Ground-state phase diagram of the Ising model on the honeycomb lattice

The infinite honeycomb lattice consists of the integer points (x, y) with x − y not divisible by 3, with metric R² = x² + xy + y². Each site has a spin σ = ±1, and H = Σ J σᵢσⱼ, counting each pair once, with couplings labelled by symmetry class.

class | R² | example | pairs per site
1 | 1 | (1,0) to (0,1) | 3/2
2 | 3 | (2,0) to (0,1) | 3
5 | 9 | (−2,0) to (1,0) | 3
6 | 12 | (−2,0) to (0,2) | 3

Bound the ground-state energy per site, E₀, for all real J₁, J₂, J₅ and J₆.

With spatial averages C = ⟨σᵢσⱼ⟩, the energy per site is E = (3/2)J₁C₁ + 3J₂C₂ + 3J₅C₅ + 3J₆C₆. An inequality that holds in every state of a small cluster can be averaged over all the cluster's symmetry images. That makes it a linear constraint on these moments in any configuration, periodic or not. Below, a, b, c, … are the values on a cluster's sites, in order, and brackets give the classes of their pairs.

On the triangle a (1,0), b (2,0), c (0,1) [ab, ac in class 1; bc in 2], ⟨(b+c−a)²⟩ = 3 − 4C₁ + 2C₂ ≥ 1, as the sum is odd, so L₁ = 1 − 2C₁ + C₂ ≥ 0.
On the straight row a (0,−1), b (1,0), c (2,1) [ab, bc in 2; ac in 6], (a−b+c)² ≥ 1 gives L₂ = 1 − 2C₂ + C₆ ≥ 0.
On (2,−2), (−2,0), (0,2) [all pairs in class 6], (a+b+c)² ≥ 1 gives L₃ = 1 + 3C₆ ≥ 0.
On (0,1), (3,1), (0,4) [all pairs in class 5], (a+b+c)² ≥ 1 gives L₄ = 1 + 3C₅ ≥ 0.
On (1,0), (4,0), (0,2) [ac in 2; ab in 5; bc in 6], (a−b+c)² ≥ 1 gives L₅ = 1 + C₂ − C₅ − C₆ ≥ 0.
On (2,0), (0,1), (1,2) [all pairs in class 2], (a+b+c)² ≥ 1 gives L₆ = 1 + 3C₂ ≥ 0.
On the sites of L₁, (a+b+c)² ≥ 1 gives L₇ = 1 + 2C₁ + C₂ ≥ 0.
On a (0,−1), b (−2,0), c (1,0), d (−3,2), e (0,2) [ab, ac, bd, ce in 2; ad, ae, bc, de in 5; be, cd in 6], ⟨(a−b−c+d+e)²⟩ = 5 − 8C₂ + 8C₅ − 4C₆ ≥ 1, so L₈ = 1 − 2C₂ + 2C₅ − C₆ ≥ 0.
On a (0,−1), b (1,−1), c (1,0), d (2,0), e (2,1) [ab, bc, cd, de in 1; ac, bd, ce in 2; ad, be in a further class 4, with R² = 7; ae in 6], ⟨(a−b+c−d+e)²⟩ = 5 − 8C₁ + 6C₂ + 2C₆ − 4C₄ ≥ 1, so 2 − 4C₁ + 3C₂ + C₆ − 2C₄ ≥ 0. On a (0,−1), b (1,−1), c (−2,0), d (1,0), e (0,2) [ab, bd in 1; ac, ad, de in 2; bc, be in 4; ae, cd in 5; ce in 6], ⟨(b+c+e−a−d)²⟩ = 5 − 4C₁ − 2C₂ − 4C₅ + 2C₆ + 4C₄ ≥ 1, so 2 − 2C₁ − C₂ − 2C₅ + C₆ + 2C₄ ≥ 0. Adding these two cancels C₄ and leaves 4 − 6C₁ + 2C₂ − 2C₅ + 2C₆ ≥ 0, or L₉ = 2 − 3C₁ + C₂ − C₅ + C₆ ≥ 0.
On a (0,−1), b (1,−1), c (1,0), d (2,0), e (2,1) [ab, bc, cd, de in 1; ac, bd, ce in 2; ad, be in 4; ae in 6], ⟨(a+b+c+d+e)²⟩ = 5 + 8C₁ + 6C₂ + 2C₆ + 4C₄ ≥ 1, so 2 + 4C₁ + 3C₂ + C₆ + 2C₄ ≥ 0. On a (0,−1), b (1,−1), c (−2,0), d (1,0), e (0,2) [ab, bd in 1; ac, ad, de in 2; bc, be in 4; ae, cd in 5; ce in 6], ⟨(a+b−c+d−e)²⟩ = 5 + 4C₁ − 2C₂ − 4C₅ + 2C₆ − 4C₄ ≥ 1, so 2 + 2C₁ − C₂ − 2C₅ + C₆ − 2C₄ ≥ 0. Adding these two cancels C₄ and leaves 4 + 6C₁ + 2C₂ − 2C₅ + 2C₆ ≥ 0, or L₁₀ = 2 + 3C₁ + C₂ − C₅ + C₆ ≥ 0.
On a (3,−2), b (−1,0), c (2,0), d (0,1), e (1,2) [ac, bd, cd, ce, de in 2; ad, bc in 5; ab, ae, be in 6], ⟨(a+b−c−d+e)²⟩ = 5 − 6C₂ − 4C₅ + 6C₆ ≥ 1, so L₁₁ = 2 − 3C₂ − 2C₅ + 3C₆ ≥ 0.
On a (2,−2), b (1,−1), c (−2,0), d (1,0), e (0,1), f (0,2) [ab, bd, de, ef in 1; ad, be, df in 2; ae, bc, bf, ce in 4; cd in 5; ac, af, cf in 6], ⟨(a−b−c+2d−e+f)²⟩ = 9 − 12C₁ + 10C₂ − 4C₅ − 2C₆ ≥ 1, so L₁₂ = 4 − 6C₁ + 5C₂ − 2C₅ − C₆ ≥ 0.
On the sites of L₁₂, ⟨(a+b−c+2d+e+f)²⟩ = 9 + 12C₁ + 10C₂ − 4C₅ − 2C₆ ≥ 1, so L₁₃ = 4 + 6C₁ + 5C₂ − 2C₅ − C₆ ≥ 0.
On the centred hexagon a (2,−2), b (0,−1), c (3,−1), d (1,0), e (−1,1), f (2,1), g (0,2) [ab, ac, ad, bd, be, cd, cf, de, df, dg, eg, fg in 2; ae, af, bc, bg, cg, ef in 5; ag, bf, ce in 6], ⟨(a+b+c+d+e+f+g)²⟩ = 7 + 24C₂ + 12C₅ + 6C₆ ≥ 1, so L₁₄ = 1 + 4C₂ + 2C₅ + C₆ ≥ 0.

These enclose a polytope with 14 vertices. As E is linear, its least value at a vertex bounds E₀ from below.

vertex | k with Lₖ = 0 | C₁ | C₂ | C₅ | C₆ | E
I | 1, 2, 5, 8, 9, 11, 12 | 1 | 1 | 1 | 1 | (3J₁ + 6J₂ + 6J₅ + 6J₆)/2
II | 2, 5, 7, 8, 10, 11, 13 | −1 | 1 | 1 | 1 | (6J₂ + 6J₅ + 6J₆ − 3J₁)/2
III | 1, 4, 5, 6, 8, 12, 14 | 1/3 | −1/3 | −1/3 | 1 | (J₁ − 2J₂ − 2J₅ + 6J₆)/2
IV | 4, 5, 6, 7, 8, 13, 14 | −1/3 | −1/3 | −1/3 | 1 | (6J₆ − J₁ − 2J₂ − 2J₅)/2
V | 3, 5, 6, 9, 11, 12 | 1/9 | −1/3 | 1 | −1/3 | (J₁ − 6J₂ + 18J₅ − 6J₆)/6
VI | 3, 5, 6, 10, 11, 13 | −1/9 | −1/3 | 1 | −1/3 | (18J₅ − J₁ − 6J₂ − 6J₆)/6
VII | 1, 2, 3, 4, 8 | 2/3 | 1/3 | −1/3 | −1/3 | J₁ + J₂ − J₅ − J₆
VIII | 1, 3, 6, 9, 12, 14 | 1/3 | −1/3 | 1/3 | −1/3 | (J₁ − 2J₂ + 2J₅ − 2J₆)/2
IX | 3, 6, 7, 10, 13, 14 | −1/3 | −1/3 | 1/3 | −1/3 | (2J₅ − J₁ − 2J₂ − 2J₆)/2
X | 2, 3, 4, 7, 8 | −2/3 | 1/3 | −1/3 | −1/3 | J₂ − J₁ − J₅ − J₆
XI | 1, 2, 3, 9, 11 | 2/3 | 1/3 | 0 | −1/3 | J₁ + J₂ − J₆
XII | 1, 3, 4, 14 | 1/2 | 0 | −1/3 | −1/3 | (3J₁ − 4J₅ − 4J₆)/4
XIII | 3, 4, 7, 14 | −1/2 | 0 | −1/3 | −1/3 | (−3J₁ − 4J₅ − 4J₆)/4
XIV | 2, 3, 7, 10, 11 | −2/3 | 1/3 | 0 | −1/3 | J₂ − J₁ − J₆

Periodic structures realize these:
I: σ = +1 everywhere.
II: σ = −1 only where x − y ≡ 1 mod 3 (2-site cell).
III: σ = −1 only where x − y ≡ 1, 2 mod 6 (4-site cell).
IV: σ = −1 only where x + y ≡ 0 mod 2 (4-site cell).
V: σ = +1 only where x + y ≡ 0 mod 3 (6-site √3×√3 cell).
VI: σ = −1 only at (0,1), (0,2), (1,2), with periods (3,0), (0,3) (6-site √3×√3 cell).
VII: σ = −1 only where x − y ≡ 1, 2, 4, 5 mod 12 (8-site cell).
VIII: σ = −1 only where y ≡ 0, 1 mod 4 (8-site cell).
IX: σ = −1 only where 4x − y ≡ 1, 2, 4, 11 mod 12 (8-site cell).
X: σ = −1 only where x − y ≡ 1, 4, 8, 11 mod 12 (8-site cell).
XI: σ = −1 only where x + y ≡ 0, 1, 2, 3 mod 8 (16-site cell).
XII: σ = −1 only where 4x − y ≡ 1, 2, 5, 7, 10, 11, 16, 20 mod 24 (16-site cell).
XIII: σ = −1 only where 4x − y ≡ 1, 2, 4, 8, 10, 11, 17, 19 mod 24 (16-site cell).
XIV: σ = −1 only where 7x − y ≡ 1, 2, 5, 7, 11, 16, 20, 22 mod 24 (16-site cell).

As all 14 are realized, the bound is always exact. A realized vertex is a ground state wherever no adjacent vertex (in brackets) is lower, for example:
XII: 16J₆ ≥ J₁ + 4J₂ (III), J₁ + 4J₂ ≥ 0 (VII), 8J₅ ≥ J₁ + 4J₂ (VIII), J₁ ≤ 0 (XIII).
XIII: J₁ + 16J₆ ≥ 4J₂ (IV), J₁ + 8J₅ ≥ 4J₂ (IX), 4J₂ ≥ J₁ (X), J₁ ≥ 0 (XII).
XIV: 4J₂ + 6J₅ + 8J₆ ≥ J₁ (II), 5J₁ + 18J₅ ≥ 12J₂ (VI), J₁ + 2J₅ ≥ 4J₂ (IX), J₅ ≤ 0 (X), J₁ ≥ 0 (XI).

The last table starts from the box in which each moment has its own range, and admits the Lₖ by cluster size. It counts the region's vertices and those that a structure realizes. The searches whose results were kept took 0.9 s.

inequalities | vertices | realized | relative volume
none | 16 | 2 | 18.8
up to 3 sites | 14 | 6 | 2.01
up to 5 sites | 16 | 12 | 1.06
up to 6 sites | 14 | 12 | 1.04
up to 7 sites | 14 | 14 | 1.00